Five electrons on a sphere

Five electrons move on a continuous sphere of radius R = 0.5 bohr. In units of R and ħ²/mR², and with angular momenta l, H = Σ½lᵢ² + ΣV over ten pairs, with V = 0.5/r along the chord r. E is the lowest level of symmetry ⁴S°.

Bounds are rounded outwards (lower ones down, upper ones up); a tiny safety margin can shift even round values. Gaps come from the printed numbers.

Shells l = 0, 1, 2, 3, … have energies 0, 1, 3, 6, … This symmetry first occurs in the configuration s²p³, and has 1, 1, 1, 2, 3, 4, 1, … multiplets at kinetic energies 3, 6, 7, 9, 10, 11, 12, … So r ≤ 2 gives E ≥ 3 + 10 × 0.25 = 5.5.

In Legendre polynomials 1/r = ΣPₖ and r = 4/3 − (4/5)P₁ − (4/21)P₂ − … By exchange symmetry and angular momentum J, that state and the first of some other symmetries have these numbers of pairs.
pair | J | ⟨1/r⟩ = ⟨P₀⟩ + ⟨P₁⟩ + … | ⟨r⟩ | ⁴S° | ²P° | ²D° | ²Sᵉ
s², symmetric | 0 | 1 | 4/3 | 1 | 1 | 1 | 0
sp, antisymmetric | 1 | 1 − 1/3 = 2/3 | 8/5 | 9/2 | 9/2 | 9/2 | 3
sp, symmetric | 1 | 1 + 1/3 = 4/3 | 16/15 | 3/2 | 3/2 | 3/2 | 1
p², antisymmetric | 1 | 1 + 0 − 1/5 = 4/5 | 48/35 | 3 | 3/2 | 3/2 | 3
p², symmetric | 0 | 1 + 0 + 2/5 = 7/5 | 44/35 | 0 | 2/3 | 0 | 4/3
p², symmetric | 2 | 1 + 0 + 1/25 = 26/25 | 232/175 | 0 | 5/6 | 3/2 | 5/3
For ⁴S°, first order is 3 + 0.5 × (1.0000 + 3.0000 + 2.0000 + 2.4000), so E ≤ 7.201. Bazley's V ≥ Π(ΠV⁻¹Π)⁻¹Π, with Π projecting on this configuration, puts 1/⟨r⟩ for ⟨1/r⟩, giving 3 + 0.5 × (0.7500 + 2.8125 + 1.4063 + 2.1875) ≈ 6.578, but the untouched levels start at 6, so only that much is proved.

Projecting V + c on all products under a kinetic cut leaves the others above cut − 10c. For example 1/(V + 1.3) ≈ 0.577 − 0.113P₁ − 0.0762P₂ − 0.0554P₃ − … Against Rayleigh–Ritz there, relative to the Coulomb shift 4.11:
cut | multiplets | c | lower | upper | gap | time
7 | 2 | 0 | 6.801 | 7.150 | 8.5% | 50 ms
10 | 5 | 0.2 | 6.920 | 7.133 | 5.2% | 0.10 s
13 | 13 | 0.5 | 6.981 | 7.117 | 3.3% | 0.25 s
16 | 28 | 0.8 | 7.005 | 7.114 | 2.7% | 0.76 s
21 | 69 | 1.3 | 7.029 | 7.109 | 1.9% | 6.9 s (with set-up for all rows)
At the last cut c = 0 would give 6.992. Altogether 7.029 ≤ E ≤ 7.109. In the trial state's main configurations, the projected (and trial) state has weight 0.986 (0.981) in s²p³, 0.010 (0.014) in sp³d, 0.002 (0.002) in s²pd², 0.001 (0.002) in sp²df and 0.001 (0.001) in p³d², and its pairs average P₁ ≈ −0.122 (−0.124), P₂ ≈ −0.067 (−0.069) and P₃ ≈ 0.0002 (−0.001).

The same method encloses those other symmetries' lowest levels.
symmetry | first in | first order | lowest level | against E
²P° | s²p³ | 3 + 0.5 × (1.0000 + 3.0000 + 2.0000 + 1.2000 + 0.9333 + 0.8667) ≈ 7.500 | [7.19, 7.37] | 0.081 to 0.341 above
²D° | s²p³ | 3 + 0.5 × (1.0000 + 3.0000 + 2.0000 + 1.2000 + 1.5600) ≈ 7.380 | [7.12, 7.27] | 0.011 to 0.241 above
²Sᵉ | sp⁴ | 4 + 0.5 × (2.0000 + 1.3333 + 2.4000 + 1.8667 + 1.7333) ≈ 8.667 | [8.31, 8.52] | 1.201 to 1.491 above